Free energy of the spin-½ Ising antiferromagnet in a tilted field on the body-centred cubic lattice with two types of bond at T = 3

The infinite body-centred cubic lattice has a site at each integer (x,y,z). Sites that differ by (1,0,0), (0,1,0) or (0,0,1) share a bond of type 1, and those that differ by (1,1,1) share a bond of type 2. Each site has Pauli matrices X, Y, Z, and H is the sum of ZᵢZⱼ over bonds of type 1, (1/2) ZᵢZⱼ over bonds of type 2 and −2 Xᵢ − Zᵢ over sites. Bound f = −T ln tr e^(−H/T) per site.

Bounds are rounded outwards (lower ones down, upper ones up). Gaps and their scale Δ come from the printed numbers, and Δ is rounded up.

Cover the lattice with copies of a tile of N sites. The product of their Gibbs states gives Nf ≤ −T ln tr e^(−H_tile/T) + ⟨cut bonds⟩ (Gibbs–Bogoliubov). For a lower bound, put bonds related by H's symmetries in one class, and divide each coupling in the tile by the share of its class that the tiles keep. H is then the mean of that tiling's symmetric images, and as f is concave in H, Nf is at least the scaled tile's free energy.

The tile 1 = (0,0,0), 2 = (0,0,1), repeated by (1,0,0), (0,1,0) and (0,0,2), has these levels.
on ↑↑, ↑↓, ↓↑, ↓↓, [−1, −2, −2, 0; −2, −1, 0, −2; −2, 0, −1, −2; 0, −2, −2, 3] gives −4.419, −1, 0.612, 4.806
With them unrounded, the trace is e^(1.47285) + e^(1/3) + e^(−0.2040) + e^(−1.602) ≈ 6.7742, and the cut bonds add 0.2612, so f ≤ −2.7390. It lacks a class of bond, and so gives no lower bound.

The tile 1 = (0,0,−1), 2 = (0,0,0), 3 = (0,0,1), repeated by (1,0,0), (0,1,0) and (0,0,3), has these levels.
the characteristic polynomial has the factor E⁶ − 63E⁴ − 32E³ + 651E² + 160E − 781, and the levels are −6.672, −3.669, −√5, −1.295, 1.057, √5, 3.134, 7.444
With them unrounded, the trace is e^(2.22) + e^(1.22) + e^(0.75) + e^(0.43) + e^(−0.35) + … ≈ 17.900, and the cut bonds add 0.3523, so f ≤ −2.7673.

The tile 1 = (0,0,−1), 2 = (0,1,−1), 3 = (0,0,0), 4 = (0,1,0), repeated by (1,0,0), (0,2,0) and (0,0,2), has these levels.
−8.949, −6.647, −2√5 (×2), −3.509, −2.061, −0.716, 0 (×3), 2.031, 3.363, 2√5 (×2), 5.866, 10.622
With them unrounded, the trace is e^(2.98) + e^(2.22) + 2e^(1.49) + e^(1.17) + e^(0.69) + … ≈ 48.726, and the cut bonds add 0.2634, so f ≤ −2.8488.

These are the bounds from the tiles found to keep the most squared coupling, with times that leave out that search.
N | bonds kept | f ≥ | f ≤ | time
2 | 1 of 8 | – | −2.7390 | 0.01 s
3 | 2 of 12 | – | −2.7673 | <0.01 s
4 | 4 of 16 | – | −2.8488 | 0.01 s
5 | 6 of 20 | −4.3027 | −2.8591 | 0.02 s
6 | 8 of 24 | −4.2201 | −2.8910 | 0.03 s
7 | 10 of 28 | −4.2006 | −2.9078 | 0.04 s
8 | 13 of 32 | −4.1389 | −2.9546 | 0.1 s
10 | 17 of 40 | −4.0971 | −2.9567 | 2 s

Now order the sites by z, then y, then x. Give each a shield, a few earlier sites, and let h be its bonds to earlier sites plus its field. By strong subadditivity, f is at least the mean over sites of ⟨h⟩ − T[S(site and shield) − S(shield)]. Each term alone is at least −T ln λmax(R), where R is e^(−h/T) traced over the site.
(0,0,0) has the earlier neighbours (−1,0,0), (0,−1,0), (0,0,−1), (−1,−1,−1), and R has eigenvalues 2.491 (×6), 2.736 (×4), 3.251 (×4), 4.094, 5.356. Its shield then grows by (1,−1,0).
So −3 ln(5.356) gives f ≥ −5.04. The Markov entropy decomposition instead minimizes that mean over density matrices that agree wherever their images under H's symmetries overlap, with shields grown to k sites. Its gap to the best tiling's f ≤ −2.9567 is given relative to Δ = 1.81, the most that the best lower bound lets f lie below −T ln 2.
k | unknown averages | f ≥ | gap/Δ | time
4 | 164 | −4.0808 | 62% | 0.7 s
5 | 1627 | −3.8885 | 51% | 98 s

These are some uncertified averages in the density matrices that attain those bounds, with a dash where none of them holds the sites.
average | k = 4 | k = 5
⟨ZZ⟩ on (0,0,0), (1,0,0) | −0.737 | −0.779
⟨ZZ⟩ on (0,0,0), (1,1,1) | −0.735 | −0.804
⟨X⟩ on (0,0,0) | 0.288 | 0.309
⟨Z⟩ on (0,0,0) | 0.038 | 0.027
⟨ZZ⟩ on (0,0,0), (1,−1,0) | 0.916 | 0.790
⟨ZZ⟩ on (−1,0,0), (−1,−1,−1) | 0.916 | 0.851
⟨ZZ⟩ on (−1,0,0), (1,−1,0) | – | −0.850
⟨ZZ⟩ on (0,0,−1), (1,−1,0) | – | −0.850
⟨ZZ⟩ on (−1,−1,−1), (1,−1,0) | – | −0.845

For comparison, the high-temperature series −T ln 2 − (33/8)T⁻¹ + (7/2)T⁻² − (1365/64)T⁻³ is no bound. It is set beside the bounds on f here.
T | k = 4 ≥ | tiles ≤ | series
12 | −8.995 | −8.571 | −8.650
6 | −5.390 | −4.641 | −4.848
3 | −4.081 | −2.956 | −3.855
3/2 | −3.810 | −2.446 | −8.554
3/4 | −3.794 | −2.350 | −50.353